Symmetry sectors of the Hubbard model on a star with four arms

The bonds ⟨ij⟩ are 1–2, 1–3, 1–4, 1–5. N electrons hop with amplitude −t, and a doubly occupied site costs U. Enclose the lowest eigenvalue E₀, and find its symmetry, for
  (a) N = 2; t = 1; U = 8 on site 1 and 1 elsewhere
  (b) N = 2; t = 1; U = −4 on site 1 and 2 elsewhere

Bounds are rounded outwards (lower ones down, upper ones up).

(a) Label an empty site 0 and a full one 2, and order the creation operators by site, ↑ before ↓. A symmetry relabels them, and reordering gives a sign. Take Sᶻ = 0, which every multiplet has. Split the 25 states by their signs under the site swap (2 3)(4 5), the site swap (2 4)(3 5) and ↑ ↔ ↓. In a sector, the amplitudes of a few configurations fix the rest, and each row below gives Hψ at one of them.

Sector (+ + +), on ↑↓000: one level, 0.

Sector (+ + −), on 20000, ↑↓000, 02000, 0↑↓00, 0↑0↓0, 0↑00↓: [[8, −8, 0, 0, 0, 0], [−1, 0, −1, −1, −1, −1], [0, −2, 1, 0, 0, 0], [0, −2, 0, 0, 0, 0], [0, −2, 0, 0, 0, 0], [0, −2, 0, 0, 0, 0]]. Its characteristic polynomial is x⁶ − 9x⁵ − 8x⁴ + 78x³ − 48x² = x²(x⁴ − 9x³ − 8x² + 78x − 48). At x = −3.13 − u, x⁴ − 9x³ − 8x² + 78x − 48 is u⁴ + 21.52u³ + 135.2914u² + 259.09…u + 1.44…, which has no zero for u ≥ 0, and at x = −3.12 it has the other sign, about −1.13. The factor x vanishes at 0. So the lowest root lies between −3.13 and −3.12.

Sector (+ − +), on ↑↓000, 0↑0↓0, 0↑00↓: [[0, 1, 1], [2, 0, 0], [2, 0, 0]]. Each diagonal entry, less the sizes of the rest of its row, gives the start of a Gershgorin disc: −2, −2, −2. So no level is below −2.

Sector (+ − −), on ↑↓000, 02000, 0↑↓00: [[0, −1, −1], [−2, 1, 0], [−2, 0, 0]]. Gershgorin's discs start at −2, −1, −2. So no level is below −2.

Sector (− + +), on ↑↓000, 0↑↓00, 0↑00↓: [[0, 1, 1], [2, 0, 0], [2, 0, 0]]. Gershgorin's discs start at −2, −2, −2. So no level is below −2.

Sector (− + −), on ↑↓000, 02000, 0↑0↓0: [[0, −1, −1], [−2, 1, 0], [−2, 0, 0]]. Gershgorin's discs start at −2, −1, −2. So no level is below −2.

Sector (− − +), on ↑↓000, 0↑↓00, 0↑0↓0: [[0, 1, 1], [2, 0, 0], [2, 0, 0]]. Gershgorin's discs start at −2, −2, −2. So no level is below −2.

Sector (− − −), on ↑↓000, 02000, 0↑00↓: [[0, −1, −1], [−2, 1, 0], [−2, 0, 0]]. Gershgorin's discs start at −2, −1, −2. So no level is below −2.

So −3.13 ≤ E₀ ≤ −3.12, in sector (+ + −). Every level of the other sectors is at least 1.12 higher. Under ↑ ↔ ↓, total spin S has the sign (−1)^(N/2 − S), and only S = 0 and 1 occur. The spin is 0.

(b) Split the 25 states by their signs under the site swap (2 3)(4 5), the site swap (2 4)(3 5) and ↑ ↔ ↓.

Sector (+ + +), on ↑↓000: one level, 0.

Sector (+ + −), on 20000, ↑↓000, 02000, 0↑↓00, 0↑0↓0, 0↑00↓: [[−4, −8, 0, 0, 0, 0], [−1, 0, −1, −1, −1, −1], [0, −2, 2, 0, 0, 0], [0, −2, 0, 0, 0, 0], [0, −2, 0, 0, 0, 0], [0, −2, 0, 0, 0, 0]]. Its polynomial is x⁶ + 2x⁵ − 24x⁴ − 4x³ + 48x² = x²(x⁴ + 2x³ − 24x² − 4x + 48). At x = −5.79 − u, x⁴ + 2x³ − 24x² − 4x + 48 is u⁴ + 21.16u³ + 142.4046u² + 301.35…u + 2.23…, and at x = −5.78 it is about −0.76. The factor x vanishes at 0. So the lowest root lies between −5.79 and −5.78.

Sector (+ − +), on ↑↓000, 0↑0↓0, 0↑00↓: [[0, 1, 1], [2, 0, 0], [2, 0, 0]]. Gershgorin's discs start at −2, −2, −2. So no level is below −2.

Sector (+ − −), on ↑↓000, 02000, 0↑↓00: [[0, −1, −1], [−2, 2, 0], [−2, 0, 0]]. Gershgorin's discs start at −2, 0, −2. So no level is below −2.

Sector (− + +), on ↑↓000, 0↑↓00, 0↑00↓: [[0, 1, 1], [2, 0, 0], [2, 0, 0]]. Gershgorin's discs start at −2, −2, −2. So no level is below −2.

Sector (− + −), on ↑↓000, 02000, 0↑0↓0: [[0, −1, −1], [−2, 2, 0], [−2, 0, 0]]. Gershgorin's discs start at −2, 0, −2. So no level is below −2.

Sector (− − +), on ↑↓000, 0↑↓00, 0↑0↓0: [[0, 1, 1], [2, 0, 0], [2, 0, 0]]. Gershgorin's discs start at −2, −2, −2. So no level is below −2.

Sector (− − −), on ↑↓000, 02000, 0↑00↓: [[0, −1, −1], [−2, 2, 0], [−2, 0, 0]]. Gershgorin's discs start at −2, 0, −2. So no level is below −2.

So −5.79 ≤ E₀ ≤ −5.78, in sector (+ + −). Every level of the other sectors is at least 3.78 higher. The spin is 0.